Which operators carry a lower bound: one C–O π bond and one Si–C σ bond of the molecule O=C[SiH3] with the three bonds at C each 16° out of plane

The molecule CH₄OSi (SMILES O=C[SiH3]), with the three bonds at C each 16° out of plane. Bond lengths in Å: O–C 1.20; C–Si 1.92. We keep 4 electrons in 4 atom-centred combinations of RHF/cc-pVDZ orbitals, and freeze the other 28. They are 1 = sp(C→Si), 2 = sp(Si→C), 3 = p(O), 4 = p(C).

Let a_p and b_p remove an up and a down electron from orbital p, and E_pq = a_p†a_q + b_p†b_q. Then H = Σ h_pq E_pq + ½ Σ (pq|rs) (E_pq E_rs − δ_qr E_ps) is defined by these rounded integrals, with h_pq = h_qp and (pq|rs) = (qp|rs) = (rs|pq). Any others are set to zero. That can drop small repulsion integrals. With that and the rounding, this H is only a model of the active space. Energies are in millihartree.
h11 = −1903, h22 = −1174, h33 = −1629, h44 = −1705, h12 = −362, h13 = −13, h14 = −6, h23 = −2, h24 = −57, h34 = −152
(11|11) = 760, (11|22) = 378, (11|33) = 332, (11|44) = 585, (22|22) = 431, (22|33) = 225, (22|44) = 299, (33|33) = 806, (33|44) = 378, (44|44) = 641
(12|12) = 19, (13|13) = 2, (14|14) = 66, (24|24) = 7, (34|34) = 7
(11|12) = 34, (11|13) = −6, (11|14) = 11, (11|24) = 3, (11|34) = −17, (22|12) = 31, (22|13) = −3, (22|14) = 17, (22|24) = 16, (22|34) = −3, (33|12) = 5, (33|13) = 4, (33|14) = 10, (33|23) = 2, (33|24) = −2, (33|34) = −15, (44|12) = 15, (44|14) = −4, (44|24) = −10, (44|34) = −10
(12|14) = 3, (12|24) = 4, (13|14) = −7, (14|23) = 2, (14|24) = 8

E₀ is the lowest energy of this finite-basis H for 4 electrons with total spin 0. ⟨H⟩ is linear in the moments γ_pq = ⟨E_pq⟩ and Γ(pq|rs) = ⟨E_pq E_rs⟩ − δ_qr γ_ps, the spin-free one- and two-electron reduced density matrices (RDMs). As H is real, we can take the state to be real, with γ_pq = γ_qp and Γ(pq|rs) = Γ(rs|pq) = Γ(qp|sr). Minimizing ⟨H⟩ over all values of the moments that meet a chosen set of necessary conditions is a semidefinite program, and gives a lower bound (the variational 2-RDM method, or bootstrap).

Our operators are the excitations E_pq, the triplet excitations M_pq = √6 b_p†a_q, the singlet pairs S_pq = b_q a_p + b_p a_q, the triplet pairs T_pq = √6 a_q a_p, the hole pairs S† and T†, and c_p = √2 a_p and c†. The square roots only clear fractions. Averaging a state over all directions of its spin leaves γ and Γ unchanged, so we always do so, for trial states too. Then γ and Γ determine the averages of our operators' products. Normal ordering gives
⟨M_pq†M_rs⟩ = 3δ_pr γ_qs − Γ(qp|rs) − 2Γ(qs|rp)
⟨S_pq†S_rs⟩ = Γ(pr|qs) + Γ(ps|qr)
⟨T_pq†T_rs⟩ = Γ(pr|qs) − Γ(ps|qr)
For holes, add 2δ_pq w_rs + 2δ_rs w_pq − δ_ps w_rq − δ_rq w_ps to each Γ(pq|rs), where w = δ − γ.

The N-representability conditions that we impose are:
- Sum rules, two for the number of electrons and one for the total spin: R = Σ γ_pp − 4, R_pq = Σ_r Γ(pq|rr) − 3γ_pq and V_pq = Σ_r Γ(pr|rq) are zero.
- Box bounds: 0 ≤ γ_pp ≤ 2, 0 ≤ Γ(pp|qq) ≤ 4, and any other γ is within ±1 and Γ within ±2.
- ⟨A†A⟩ ≥ 0 for each single operator A above.
- The square O†O has ⟨O†O⟩ ≥ 0 for every real combination O of the operators in a chosen basis, so that their moment matrix ⟨A†B⟩ is positive semidefinite. It has a block for each type of operator, and the constant 1 counts as type E. Complete blocks give the P (S, T), Q (S†, T†) and G (E, M) conditions.

This H is small enough to diagonalize, so we do that first. To make a trial state, we take the main kets of the exact lowest state, and optimize and round their amplitudes. This trial state, which we don't normalize, gives an upper bound. In its kets, pq creates the singlet pair a_p†b_q† + a_q†b_p†, and pp creates a_p†b_p†.
ψ = 100|11 33⟩ + 100|11 34⟩ + 88|12 34⟩ + 75|12 33⟩ + 53|22 34⟩ + 43|11 44⟩ + 41|12 44⟩ + 41|22 33⟩ + 28|22 44⟩ + 11|11 23⟩ − 8|13 22⟩ − 7|33 44⟩ + 5|14 23⟩ − 4|13 44⟩ + 3|11 24⟩ − 3|14 22⟩
Its energy is U ≈ −5036.622, and its correlation energy, counted from the determinant of its most occupied natural orbitals, is 44. The orbitals hold 1.28, 0.72, 1.20 and 0.80 electrons. By the gap we mean U minus the lower bound, and by a gain or loss a rise or fall of the lower bound. We also use E₀ to judge our progress and decide when to stop.

We start with all 73 operators in the basis. The bound is then −5038.585, and the gap is 1.963. Adding the T1 and T2 conditions as well, ⟨O†O + OO†⟩ ≥ 0 for every cubic O, would leave 0.268. The question is which of our operators the bound needs, if we let the gap grow to a limit of about 10. Choices are made before rounding, and ties or very near ties are broken arbitrarily. Gains, losses and computed bounds follow from the rounded gaps, so a very small gain or loss shows as zero. Moments, matrix entries, weights and other diagnostics are each rounded from unrounded values, so they can disagree in the last digits, or show as zero when small. Numbers are computed in floating point unless they are called proved. Proved bounds are rounded outwards, and the windows between them come from the printed numbers, as do percentages. By the minimizer we mean the optimal moments, taken near their analytic centre if they aren't unique.

Leaving aside the smallest blocks:
block | operators | gap without it | gap with no other block
E | 17 | 31.1 | 53.6
M | 16 | 3.33 | 56.1
S | 10 | 2.570 | 346
S† | 10 | 3.44 | 392
T | 6 | 1.963 | 1029
T† | 6 | 1.963 | 1029

The dual solution is a certificate: it writes ⟨H⟩ as the bound plus nonnegative terms, such as weighted squares. A term's slack is its value in ψ, so the slacks add up to the gap and show where the bound, or ψ, falls short. In a tight certificate, an operator's square can therefore have a large weight only if the operator nearly annihilates ψ. A certificate's split into squares isn't unique, so squares that we quote in different places can come from different splits.

These are some of the certificate's main squares:
weight | operator | slack
352 | E22 + 0.58 E44 + 0.56 E11 − 2.17 + … | 0.34
223 | E11 + 0.8 E44 − 0.52 E12 − 1.8 + … | 0.23
83 | S12† + 0.89 S11† + 0.4 S22† + 0.13 S44† + … | 0.10
51 | M44 + 0.59 M33 − 0.47 M43 − 0.36 M21 + … | 0.26
39 | S44 − 0.67 S34 + 0.27 S11 − 0.26 S12 + … | 0.10
35 | E23 + 0.87 E13 − 0.46 E41 + 0.37 E14 + … | 0.34
The sum E11 + E22 counts the electrons in sp(C→Si) and sp(Si→C) together, and that number fluctuates much less than its parts: its variance is 0.0075 in ψ, against 0.40 for E22 alone.
The operator E11 − 1.3 E12 takes an electron from the antibonding combination of sp(C→Si) and sp(Si→C), φ1 − 1.3φ2 (where φ_p is orbital p), which holds only 0.018 electrons. So its square averages to only 0.048 in ψ, against 2.0 for E11 alone.
The operator S12† + 0.7 S22† puts an electron into the bonding combination of sp(C→Si) and sp(Si→C), φ1 + 0.7φ2, which already holds 1.98 electrons. So its square averages to only 0.033 in ψ, against 1.0 for S12† alone.

Losses from leaving out sum rules instead: the R_pp → 0.000; the other R_pq → 0.000; the spin rules → 0.048; all but R → 0.233.

We first remove the whole of blocks T, c and c†, which leaves a gap of 1.963. We then try removing each operator in turn, and drop E33, M11, M13, M14, M32, M42 and T14†, which add little. That leaves a gap of 1.995. From here we remove one operator at a time. Removing an operator is like adding an infinite ε to its diagonal entry in the moment matrix. As ε grows, the bound falls at the rate Z, the operator's diagonal entry in the certificate's Gram matrix. But Z shrinks as other operators take over, at first over the range r = −Z/(dZ/dε). So Zr is a rough guide to the loss. It is usually too low, and far too low if the others can't take over fully. One extra solve gives Z and r for every operator, from the interior-point solver's Hessian on the central path at a barrier weight of gap/200. The first time, we try every removal by solving again. After that we try the four with the least Zr, five at random, and those that lost least when last tried. We take the one that loses least, and the tables show it with a random sample of the others that we tried.

Next we remove T23†, which leaves a gap of 2.013.

With 51 operators left, the gap is 2.013. We try 11 removals, and show 8.
operator | Z | r | Zr | loss
E13 | 16 | 0.0030 | 0.048 | 0.043
E22 | 318 | 0.0051 | 1.6 | 0.801
M21 | 10 | 0.019 | 0.19 | 0.415
M31 | 0.30 | 0.10 | 0.030 | 0.043
S13 | 2.8 | 0.0069 | 0.019 | 0.059
S23 | 4.9 | 0.0038 | 0.019 | 0.054
S24 | 2.9 | 0.0077 | 0.022 | 0.031
T24† | 0.12 | 0.16 | 0.019 | 0.026
We remove T24†, which puts a triplet pair into sp(Si→C) and p(C).
The new minimizer has Γ(34|43) = 0.655 (0.648 in ψ; coefficient 7 in ⟨H⟩, counting every term with this moment) and Γ(13|34) = −0.062 (−0.053 in ψ; coefficient 0 in ⟨H⟩). For A = T34†, B = T13† and C = T24†,
⟨A†A⟩ = 6 − 3γ33 − 3γ44 + Γ(33|44) − Γ(34|43) = 0.01493
⟨A†B⟩ = 3γ14 + Γ(13|34) − Γ(14|33) = −0.1130, ⟨B†B⟩ = 6 − 3γ11 − 3γ33 + Γ(11|33) − Γ(13|31) = 0.868
⟨A†C⟩ = −3γ23 + Γ(23|44) − Γ(24|43) = −0.1603, ⟨B†C⟩ = Γ(12|34) − Γ(14|32) = 1.333, ⟨C†C⟩ = 6 − 3γ22 − 3γ44 + Γ(22|44) − Γ(24|42) = 2.31
So O = A + 0.2B − 0.05C has ⟨O†O⟩ = −0.00041, against 0.0021 in ψ.

Next we remove S24, which leaves a gap of 2.073.

With 49 operators left, the gap is 2.073. We try 11 removals, and show 8.
operator | Z | r | Zr | loss
M21 | 8.8 | 0.021 | 0.18 | 0.406
M24 | 0.53 | 0.090 | 0.048 | 0.078
M31 | 0.30 | 0.10 | 0.030 | 0.040
M34 | 15 | 0.0041 | 0.062 | 0.766
S13 | 2.1 | 0.015 | 0.032 | 0.082
S14 | 0.62 | 0.034 | 0.021 | 0.022
S23 | 3.2 | 0.0084 | 0.027 | 0.070
S23† | 6.7 | 0.013 | 0.087 | 0.125
We remove S14, which takes a singlet pair from sp(C→Si) and p(C).

With 48 operators left, the gap is 2.095. We try 12 removals, and show 7.
operator | Z | r | Zr | loss
E34 | 47 | 0.027 | 1.3 | 1.02
M12 | 11 | 0.0068 | 0.075 | 0.188
M31 | 0.35 | 0.10 | 0.035 | 0.056
S13 | 1.4 | 0.022 | 0.031 | 0.067
S22 | 16 | 0.0057 | 0.091 | 0.073
S33 | 8.4 | 0.0060 | 0.050 | 0.051
S22† | 18 | 0.023 | 0.41 | 0.530
We remove S33, which takes a singlet pair from p(O). That makes the constant matter more: its loss rises from 0.497 to 1.66.
The new minimizer has Γ(23|24) = 0.026 (0.009 in ψ; coefficient 0 in ⟨H⟩). For A = S22, B = S33, C = S34 and D = S12,
⟨A†A⟩ = 2Γ(22|22) = 0.3768
⟨A†B⟩ = 2Γ(23|23) = 0.0049, ⟨B†B⟩ = 2Γ(33|33) = 1.075
⟨A†C⟩ = 2Γ(23|24) = 0.0517, ⟨B†C⟩ = 2Γ(33|34) = 1.1830, ⟨C†C⟩ = Γ(33|44) + Γ(34|43) = 1.312
⟨A†D⟩ = 2Γ(12|22) = 0.6293, ⟨B†D⟩ = 2Γ(13|23) = −0.0346, ⟨C†D⟩ = Γ(13|24) + Γ(14|23) = 0.018, ⟨D†D⟩ = Γ(11|22) + Γ(12|21) = 1.064
So O = A + 0.8B − 0.75C − 0.55D has ⟨O†O⟩ = −0.012, against 0.010 in ψ.

With 47 operators left, the gap is 2.146. We try 9 removals, and show 5.
operator | Z | r | Zr | loss
M12 | 7.9 | 0.0079 | 0.062 | 0.170
M24 | 0.41 | 0.086 | 0.035 | 0.052
M31 | 0.37 | 0.11 | 0.041 | 0.056
M41 | 0.24 | 0.16 | 0.038 | 0.054
S23 | 3.0 | 0.012 | 0.036 | 0.084
We remove M24, which moves an electron from p(C) to sp(Si→C) and flips its spin.

With 46 operators left, the gap is 2.198. We try 10 removals, and show 6.
operator | Z | r | Zr | loss
E13 | 24 | 0.0062 | 0.15 | 0.241
E44 | 278 | 0.010 | 2.8 | 17.66
M22 | 13 | 0.0086 | 0.11 | 0.681
M23 | 0.070 | 0.43 | 0.030 | 0.028
M43 | 11 | 0.015 | 0.17 | 0.173
S23 | 3.2 | 0.012 | 0.038 | 0.092
We remove M23, which moves an electron from p(O) to sp(Si→C) and flips its spin.

Next we remove M31, which leaves a gap of 2.296.

With 44 operators left, the gap is 2.296. We try 9 removals, and show 8.
operator | Z | r | Zr | loss
E21 | 26 | 0.058 | 1.5 | 1.81
M12 | 6.8 | 0.0059 | 0.040 | 0.114
M41 | 0.049 | 1.6 | 0.078 | 0.117
S12 | 25 | 0.014 | 0.35 | 0.484
S13 | 1.6 | 0.020 | 0.032 | 0.077
S22 | 19 | 0.0077 | 0.15 | 0.150
S12† | 81 | 0.020 | 1.6 | 1.86
S13† | 3.2 | 0.014 | 0.045 | 0.081
We remove S13, which takes a singlet pair from sp(C→Si) and p(O).

Next we remove these, with the gap after each: S23 → 2.380; S13† → 2.395.

With 41 operators left, the gap is 2.395. We try 12 removals, and show 6.
operator | Z | r | Zr | loss
E11 | 348 | 0.0092 | 3.2 | 42.4
E13 | 30 | 0.012 | 0.36 | 1.68
E31 | 7.6 | 0.019 | 0.14 | 0.583
E32 | 25 | 0.0047 | 0.12 | 0.405
M41 | 0.050 | 1.5 | 0.075 | 0.114
S23† | 0.65 | 0.044 | 0.029 | 0.029
We remove S23†, which puts a singlet pair into sp(Si→C) and p(O).

Next we remove these, with the gap after each: M41 → 2.540; S22 → 2.646; M44 → 2.850; M43 → 2.902; T12† → 3.46.

With 35 operators left, the gap is 3.46. We try 9 removals, and show 7.
operator | Z | r | Zr | loss
E24 | 18 | 0.019 | 0.34 | 1.52
E32 | 16 | 0.0047 | 0.075 | 0.14
E34 | 59 | 0.16 | 9.4 | 37.4
S11 | 3.1 | 0.053 | 0.16 | 0.41
S12 | 3.1 | 0.035 | 0.11 | 0.27
S34† | 35 | 0.11 | 3.9 | 9.69
S44† | 19 | 0.038 | 0.72 | 9.39
We remove E32, which moves an electron from sp(Si→C) to p(O).

With 34 operators left, the gap is 3.60. We try 14 removals, and show 8.
operator | Z | r | Zr | loss
E11 | 310 | 0.030 | 9.3 | 90.2
E31 | 8.9 | 0.057 | 0.51 | 0.90
M21 | 4.1 | 0.092 | 0.38 | 0.79
M33 | 2.8 | 0.10 | 0.28 | 0.80
S11 | 4.2 | 0.058 | 0.24 | 0.48
S12 | 4.5 | 0.040 | 0.18 | 0.39
S22† | 18 | 0.031 | 0.56 | 1.82
S24† | 23 | 0.039 | 0.90 | 1.42
We remove S12, which takes a singlet pair from sp(C→Si) and sp(Si→C).
The new minimizer has Γ(14|14) = −0.039 (−0.017 in ψ; coefficient 66 in ⟨H⟩) and Γ(11|11) = 0.741 (0.761 in ψ). For A = S44, B = S11, C = S12 and D = S34,
⟨A†A⟩ = 2Γ(44|44) = 0.286
⟨A†B⟩ = 2Γ(14|14) = −0.078, ⟨B†B⟩ = 2Γ(11|11) = 1.482
⟨A†C⟩ = 2Γ(14|24) = −0.017, ⟨B†C⟩ = 2Γ(11|12) = 1.259, ⟨C†C⟩ = Γ(11|22) + Γ(12|21) = 1.085
⟨A†D⟩ = 2Γ(34|44) = 0.605, ⟨B†D⟩ = 2Γ(13|14) = 0.058, ⟨C†D⟩ = Γ(13|24) + Γ(14|23) = 0.062, ⟨D†D⟩ = Γ(33|44) + Γ(34|43) = 1.31
So O = A + 0.7B − 0.7C − 0.4D has ⟨O†O⟩ = −0.048, against 0.022 in ψ.

With 33 operators left, the gap is 3.99. We try 9 removals, and show 5.
operator | Z | r | Zr | loss
E22 | 358 | 0.058 | 21 | 84.6
E34 | 61 | 0.25 | 15 | 44.5
M21 | 4.0 | 0.089 | 0.36 | 0.73
M33 | 2.6 | 0.10 | 0.26 | 0.72
S11 | 0.12 | 0.76 | 0.091 | 0.12
We remove S11, which takes a singlet pair from sp(C→Si).
The new minimizer has Γ(14|14) = −0.042 (−0.017 in ψ; coefficient 66 in ⟨H⟩), Γ(34|44) = 0.3055 (0.3034 in ψ; coefficient −20 in ⟨H⟩), Γ(44|44) = 0.1421 (0.1441 in ψ), Γ(11|11) = 0.74, Γ(13|14) = 0.031, Γ(33|44) = 0.659 and Γ(34|43) = 0.655. For O = S44 − 0.5 S34 + 0.08 S11,
⟨O†O⟩ = 2Γ(44|44) + 0.25[Γ(33|44) + Γ(34|43)] + 0.0128Γ(11|11) − 2Γ(34|44) + 0.32Γ(14|14) − 0.16Γ(13|14) = 0.2842 + 0.3285 + 0.0095 − 0.6110 − 0.0134 − 0.0050 = −0.0072, against 0.0087 in ψ.

Next we remove these, with the gap after each: S34 → 4.20; S44 → 4.20.

With 30 operators left, the gap is 4.20. We try 11 removals, and show 7.
operator | Z | r | Zr | loss
E31 | 16 | 0.10 | 1.6 | 2.13
M12 | 25 | 0.020 | 0.50 | 1.60
M21 | 4.6 | 0.11 | 0.51 | 1.52
S14† | 24 | 0.014 | 0.34 | 1.02
S22† | 16 | 0.031 | 0.50 | 1.48
T13† | 1.8 | 0.51 | 0.92 | 0.91
T34† | 81 | 0.024 | 1.9 | 0.91
We remove T13†, which puts a triplet pair into sp(C→Si) and p(O). That makes E41 matter more: its loss rises from 6.60 to 18.07.
The new minimizer has γ44 = 0.803 (0.796 in ψ) and Γ(13|34) = −0.079 (−0.053 in ψ; coefficient 0 in ⟨H⟩). For A = T34† and B = T13†,
⟨A†A⟩ = 6 − 3γ33 − 3γ44 + Γ(33|44) − Γ(34|43) = 0
⟨A†B⟩ = 3γ14 + Γ(13|34) − Γ(14|33) = −0.142, ⟨B†B⟩ = 6 − 3γ11 − 3γ33 + Γ(11|33) − Γ(13|31) = 0.89
So O = A + 0.2B has ⟨O†O⟩ = −0.021, against 0.0069 in ψ.

Next we remove T34†, which leaves a gap of 5.11.

With 28 operators left, the gap is 5.11. We try 9 removals, and show 7.
operator | Z | r | Zr | loss
E23 | 8.7 | 0.10 | 0.87 | 11.08
E44 | 287 | 0.056 | 16 | 99.6
S11† | 47 | 0.057 | 2.7 | 5.81
S12† | 45 | 0.035 | 1.6 | 6.18
S14† | 26 | 0.016 | 0.42 | 1.11
S22† | 12 | 0.036 | 0.43 | 1.23
S24† | 13 | 0.028 | 0.36 | 1.03
We remove S24†, which puts a singlet pair into sp(Si→C) and p(C).
The new minimizer has Γ(23|43) = −0.06 (0.01 in ψ; coefficient 0 in ⟨H⟩) and Γ(13|43) = −0.024 (−0.008 in ψ; coefficient 0 in ⟨H⟩). For A = S14†, B = S33†, C = S24† and D = S44†,
⟨A†A⟩ = 2 − γ11 − γ44 + Γ(11|44) + Γ(14|41) = 0.39
⟨A†B⟩ = 2Γ(13|43) = −0.048, ⟨B†B⟩ = 4 − 4γ33 + 2Γ(33|33) = 0.27
⟨A†C⟩ = −γ12 + Γ(12|44) + Γ(14|42) = −0.57, ⟨B†C⟩ = 2Γ(23|43) = −0.12, ⟨C†C⟩ = 2 − γ22 − γ44 + Γ(22|44) + Γ(24|42) = 0.80
⟨A†D⟩ = −2γ14 + 2Γ(14|44) = 0.09, ⟨B†D⟩ = 2Γ(34|34) = 0.52, ⟨C†D⟩ = −2γ24 + 2Γ(24|44) = −0.12, ⟨D†D⟩ = 4 − 4γ44 + 2Γ(44|44) = 1.07
So O = A + B + 0.7C − 0.4D has ⟨O†O⟩ = −0.26, against 0.034 in ψ.

With 27 operators left, the gap is 6.14. We try 11 removals, and show 8.
operator | Z | r | Zr | loss
E11 | 305 | 0.046 | 14 | 110.4
E13 | 10 | 0.14 | 1.4 | 8.64
E44 | 281 | 0.049 | 14 | 120.5
M21 | 9.2 | 0.094 | 0.86 | 2.62
M22 | 27 | 0.056 | 1.5 | 4.99
M34 | 19 | 0.042 | 0.80 | 5.15
S14† | 1.4 | 0.21 | 0.29 | 0.47
S33† | 54 | 0.055 | 3.0 | 11.00
We remove S14†, which puts a singlet pair into sp(C→Si) and p(C). That makes the constant matter more: its loss rises from 84.7 to 117.1.
The new minimizer has Γ(13|43) = −0.040 (−0.008 in ψ; coefficient 0 in ⟨H⟩) and Γ(33|33) = 0.538 (0.545 in ψ). For A = S33†, B = S44† and C = S14†,
⟨A†A⟩ = 4 − 4γ33 + 2Γ(33|33) = 0.270
⟨A†B⟩ = 2Γ(34|34) = 0.524, ⟨B†B⟩ = 4 − 4γ44 + 2Γ(44|44) = 1.08
⟨A†C⟩ = 2Γ(13|43) = −0.081, ⟨B†C⟩ = −2γ14 + 2Γ(14|44) = 0.10, ⟨C†C⟩ = 2 − γ11 − γ44 + Γ(11|44) + Γ(14|41) = 0.38
So O = A − 0.5B + 0.3C has ⟨O†O⟩ = −0.028, against 0.019 in ψ.

Next we remove S22†, which leaves a gap of 7.32.

With 25 operators left, the gap is 7.32. We try 12 removals, and show 6.
operator | Z | r | Zr | loss
E22 | 394 | 0.10 | 39 | 165.6
E23 | 9.5 | 0.17 | 1.6 | 11.26
E41 | 80 | 0.32 | 26 | 24.3
M33 | 1.3 | 0.37 | 0.48 | 1.19
M34 | 7.5 | 0.12 | 0.90 | 5.14
S34† | 31 | 0.54 | 17 | 14.79
We remove M33, which flips the spin in p(O).
The new minimizer has Γ(13|32) = −0.53 (−0.57 in ψ; coefficient 0 in ⟨H⟩) and Γ(23|42) = −0.340 (−0.316 in ψ; coefficient 0 in ⟨H⟩). For A = M12, B = M34, C = M22 and D = M33,
⟨A†A⟩ = 3γ22 − 2Γ(11|22) − Γ(12|21) = 0.503
⟨A†B⟩ = −Γ(12|43) − 2Γ(13|42) = 0.020, ⟨B†B⟩ = 3γ44 − 2Γ(33|44) − Γ(34|43) = 0.422
⟨A†C⟩ = −3Γ(12|22) = −0.902, ⟨B†C⟩ = −Γ(22|34) − 2Γ(23|42) = 0.043, ⟨C†C⟩ = 3γ22 − 3Γ(22|22) = 1.65
⟨A†D⟩ = −Γ(12|33) − 2Γ(13|32) = −0.048, ⟨B†D⟩ = 3γ34 − 3Γ(33|34) = 0.903, ⟨C†D⟩ = −Γ(22|33) − 2Γ(23|32) = 0.03, ⟨D†D⟩ = 3γ33 − 3Γ(33|33) = 1.97
So O = A − B + 0.5C + 0.5D has ⟨O†O⟩ = −0.091, against 0.031 in ψ.

Every removal that we try now would take the gap past our limit, so we stop. A check of all the removals shows that the cheapest, of M34, would raise it to 12.98. We end with these 24 operators, for which the bound is −5045.13 and the gap is 8.51:
Block E: all but E32 and E33
Block M: M12, M21, M22, M34
Block S†: S11†, S12†, S33†, S34†, S44†

Losses don't add. Two operators that can stand in for each other lose more together than the sum, and two that need each other lose less. We try a random 40 of the 207 pairs that share an orbital or a block. These are the three that lose most relative to the sum, the two that lose least, and two more at random:
A | B | without A | without B | without both
E12 | E43 | 21.11 | 17.99 | 69.9
E21 | E24 | 24.0 | 36.0 | 98.6
E21 | M22 | 24.0 | 12.16 | 61.6
E23 | E44 | 12.69 | 145.8 | 191.7
E23 | M21 | 12.69 | 7.01 | 22.1
S11† | S12† | 5.91 | 4.70 | 5.92
S33† | S34† | 27.2 | 27.0 | 27.7

For comparison, a greedy search upwards from an empty basis picks these, with the gap after each: S11 and S44 → 1147; S24 → 1057; S22 → 981; S14 → 898; S12 → 811; M13 and M23 → 690; M43 → 605; T14 and T24 → 467; T12 → 415; M33 → 375; M34 → 329; M41 → 282.4; M31 → 234.8; M44 → 169.1; S33 → 115.7; M24 → 79.7; M21 → 62.2; M14 → 48.0; M11 → 40.4; M12 → 36.9; M32 → 34.7.

The sum-of-squares certificate for the conditions that we chose, rounded to rational numbers and verified in exact arithmetic, proves E₀ ≥ −5045.14. These are some of its main squares:
weight | operator | slack
435 | E22 + 0.48 E11 + 0.31 E44 − 1.73 + … | 1.0
296 | E44 + 0.54 E11 + 0.39 E34 − 1.64 + … | 0.7
142 | E14 + 0.6 E24 + 0.11 E23 − 0.17 + … | 1.1
74 | E41 − 0.92 E42 + 0.4 E31 − 0.27 E13 + … | 1.6
60 | S33† + 0.72 S34† + 0.31 S44† + 0.12 S11† + … | 0.1
52 | M22 − 0.61 M21 + 0.54 M12 − 0.22 M34 | 1.4
The sum E11 + E22 counts the electrons in sp(C→Si) and sp(Si→C) together, and that number fluctuates much less than its parts: its variance is 0.0075 in ψ, against 0.40 for E11 alone.

With the trial state, we have proved −5045.14 ≤ E₀ ≤ −5036.62, a window of 8.52, or 19% of ψ's correlation energy. Our earlier diagonalization gave E₀ ≈ −5036.89, so the lower bound is off by 8.25 and the upper by 0.27.